The mixture A₂₀B₁₀ in a one-dimensional trap, with contact forces

20 bosons A of mass 6 and ten bosons B of mass 1 move in ℝ, each with p²/2m + ½mx² (ħ = ω = 1). A pair at distance r has V = 0.05δ(r) for AA, V = 0.05δ(r) for AB and V = 0.05δ(r) for BB. E is the ground-state energy.

Bounds, including those on the pairs' levels, are rounded outwards (lower ones down, upper ones up). The gap and its percentage come from the printed numbers.

The total mass is 120 + 10 = 130. Post's identity makes H − 1/2 a sum of pair terms ½wp² + ½kr² + V, with k = mm′/130 and w = (m + m′)²/(130mm′). For gδ(r) the lowest level is η√(wk), where 2Γ(¾ − η/2)/Γ(¼ − η/2) = −γ and γ = g/(w³k)^¼.
pair | number | k | w | √(wk) | γ | η | level ≥
AA | 190 | 18/65 | 2/65 | 0.09231 | 0.9382 | 0.8761 | 0.0808
AB | 200 | 3/65 | 49/780 | 0.05385 | 0.8597 | 0.8539 | 0.0459
BB | 45 | 1/130 | 2/65 | 0.01538 | 2.298 | 1.1213 | 0.0172
So E ≥ 0.5 + 190 × 0.0808 + 200 × 0.0459 + 45 × 0.0172 = 25.8060.

The internal kinetic energy of A₂₀ and B₁₀ can be reshared, since any normalized mix of pᵢ − P/N, pⱼ − P′/N′ and two species' relative momentum is conjugate to r, with P and P′ their total momenta. A share s from N bosons of total mass M gives like pairs w = 4s/M, and n unlike pairs √w = Σ√(s(N − 1)²/Mn) + √((M + M′)²/130MM′n). A gives 0.925 (was 12/13) to AA and 0.075 (was 1/13) to AB; B gives 0.881 (was 12/13) to AB and 0.119 (was 1/13) to BB (20 ms to optimize).
pair | w, rounded down | √(wk) | γ | η | level ≥
AA | 0.925 × 1/30 ≥ 0.030833 | 0.09240 | 0.9367 | 0.8757 | 0.0809
AB | [√(0.075 × 361/24000) + √(0.881 × 81/2000) + √(13/24000)]² ≥ 0.060395 | 0.05280 | 0.8855 | 0.8613 | 0.0454
BB | 0.119 × 2/5 ≥ 0.047600 | 0.01914 | 1.6567 | 1.0317 | 0.0197
Now E ≥ 0.5 + 190 × 0.0809 + 200 × 0.0454 + 45 × 0.0197 = 25.8375.

From above take exp(−½Σar²), with a = 0.18 for AA, 0.032 for AB and 0.0006 for BB. A pair has ⟨r²⟩ = (1/2)R and ⟨δ⟩ = 1/√(πR), where R is its resistance in a network of conductances a. Modes within A have stiffness 20 × 0.18 + 10 × 0.032 = 3.92 and within B have stiffness 20 × 0.032 + 10 × 0.0006 = 0.646. Energies are rounded up.
pair | R | (1/4)a(1/m + 1/m′) | (1/4)kR | ⟨V⟩ | all such pairs
AA | 2/3.92 ≈ 0.5102 | 0.01500 | 0.03533 | 0.03950 | 17.06770
AB | (19/20)/3.92 + (9/10)/0.646 + 1/6.400 ≈ 1.792 | 0.00934 | 0.02068 | 0.02108 | 10.22000
BB | 2/0.646 ≈ 3.096 | 0.00030 | 0.00596 | 0.01604 | 1.00350
With the centre of mass, E ≤ 28.7912.

So 25.8375 ≤ E ≤ 28.7912. The gap 2.9537 is 24% of the trial state's Σ|⟨V⟩| = 12.4, and resharing gained little. Gaussians of the unrounded widths overshoot the reshared levels by totals of 1.7173 for AA, 0.9573 for AB and 0.2765 for BB, leaving 0.0026 for the trial state's extra kinetic energy and rounding.

Changing only AB gives:
V for AB | A's share to AB | Post | reshared | upper
−0.05δ(r) | 0.247 | 14.626 | 15.100 | 18.920
0.025δ(r) | 0.065 | 24.226 | 24.258 | 26.598
0.1δ(r) | 0.11 | 27.846 | 27.874 | 32.772